Ternary alloy on the NbO net: how to share the energy among clusters

The infinite NbO net consists of the integer points (x, y, z) with one or two odd coordinates, with metric R² = x² + y² + z². Each site holds an atom X, Y or Z. An X or Y has the energy −μ, and a pair of them has V, labelled by its symmetry class and species. Z has no energy.

class | R² | example | pairs per site
1 | 1 | (1,0,0) to (1,1,0) | 2

Bound the ground-state energy per site, E₀, for (V₁_XX, V₁_YY, V₁_XY, μ_X, μ_Y) = (5, 3, 1, 1, 2), (4, 3, 2, 8, 2) and (4, 3, 1, 6, 7).

With θ and P the fractions of sites and of ordered pairs that hold those species, the energy per site is E = 2V₁_XX P₁_XX + 2V₁_YY P₁_YY + 4V₁_XY P₁_XY − μ_X θ_X − μ_Y θ_Y. If a cluster's energy ε averages to E over its symmetry images, then E₀ ≥ min ε. Equal shares divide each coefficient by the number of such terms in the cluster. Optimized shares, from a linear program, move weight between terms that are congruent under the lattice's symmetries. Consistent marginals also allow differences of congruent products that are not in H, which average to zero too. Every bound is checked exactly on all states. The clusters need not be nested, and a site's letter also stands for its value.

sites | cluster | terms in θ_X, θ_Y, P₁_XX, P₁_YY, P₁_XY | states up to symmetry
2 | a (1,0,0), b (1,1,0) | 2, 2, 1, 1, 2 | 6
3 | a (1,0,0), b (0,1,0), c (1,1,0) | 3, 3, 2, 2, 4 | 18
6 | a (1,0,0), b (0,1,0), c (1,1,0), d (0,0,1), e (1,0,1), f (0,1,1) | 6, 6, 6, 6, 12 | 92
8 | a (−1,−1,0), b (0,−1,0), c (1,−1,0), d (−1,0,0), e (1,0,0), f (−1,1,0), g (0,1,0), k (1,1,0) | 8, 8, 8, 8, 16 | 954

The 2-site cluster can be checked by hand. The table below lists its states up to symmetry, with their sums of the terms in θ_X, θ_Y, P₁_XX, P₁_YY, P₁_XY, and their energies.
For (5, 3, 1, 1, 2), equal shares for (θ_X, θ_Y, P₁_XX, P₁_YY, P₁_XY) are (−1/2, −1, 10, 6, 2), which gives ε₁ ≥ −1.
For (4, 3, 2, 8, 2), equal shares are (−4, −1, 8, 6, 4), which gives ε₂ ≥ −4.
For (4, 3, 1, 6, 7), equal shares are (−3, −7/2, 8, 6, 2), which gives ε₃ ≥ −9/2.

ab | sums of its terms | 2ε₁ | ε₂ | 2ε₃
ZZ | 0, 0, 0, 0, 0 | 0 | 0 | 0
ZX | 1, 0, 0, 0, 0 | −1 | −4 | −6
ZY | 0, 1, 0, 0, 0 | −2 | −1 | −7
XX | 2, 0, 1, 0, 0 | 18 | 0 | 4
XY | 1, 1, 0, 0, 1 | 1 | −1 | −9
YY | 0, 2, 0, 1, 0 | 8 | 4 | −2

For (5, 3, 1, 1, 2), take species Y where x + y + z ≡ 0 mod 2; otherwise species Z (6-site cell). Its moments (θ_X, θ_Y, P₁_XX, P₁_YY, P₁_XY) are (0, 1/2, 0, 0, 0), so E₀ ≤ −1. The table gives a lowest state of each cluster under equal shares, and its lower bounds. Gaps, in brackets, are relative to the ordering energy (a uniformly random configuration’s energy minus this one’s), 11/9 + 1 = 20/9. Consistent marginals gain nothing over optimized shares on these clusters. An entry “same” repeats the bound to its left.

sites | lowest state | equal | optimized
2 | ZY | −1 | same
3 | YYZ | −4/3 (15%) | −1
6 | ZZYZYY | −1 | same
8 | ZYZYYZYZ | −1 | same

So E₀ = −1. On 3 sites equal shares pick YYZ, which, averaged over the cluster's symmetries, gives ⟨aʸ⟩ = 1 but ⟨cʸ⟩ = 0 (aˣ is 1 if a holds X, and otherwise 0), although these are congruent.

For (4, 3, 2, 8, 2), take species X where x + y + z ≡ 0 mod 2; otherwise species Z (6-site cell). Its moments are (1/2, 0, 0, 0, 0), so E₀ ≤ −4. Gaps, in brackets, are relative to the ordering energy, −8/9 + 4 = 28/9. Consistent marginals gain nothing over optimized shares on these clusters.

sites | lowest state | equal | optimized
2 | ZX | −4 | same
3 | XXZ | −16/3 (43%) | −4
6 | ZZXZXX | −4 | same
8 | ZXZXXZXZ | −4 | same

So E₀ = −4. On 3 sites equal shares pick XXZ, which gives ⟨aˣ⟩ = 1 but ⟨cˣ⟩ = 0.

For (4, 3, 1, 6, 7), take species Y where x + y + z ≡ 0 mod 2; otherwise species X (6-site cell). Its moments are (1/2, 1/2, 0, 0, 1/2), so E₀ ≤ −9/2. Gaps, in brackets, are relative to the ordering energy, −7/3 + 9/2 = 13/6. Consistent marginals gain nothing over optimized shares on these clusters.

sites | lowest state | equal | optimized
2 | XY | −9/2 | same
3 | YYZ | −14/3 (7.7%) | −9/2
6 | XXYXYY | −9/2 | same
8 | XYXYYXYX | −9/2 | same

So E₀ = −9/2.

The linear programs for the two largest clusters took 0.05 s on 6 sites and 0.3 s on 8 sites.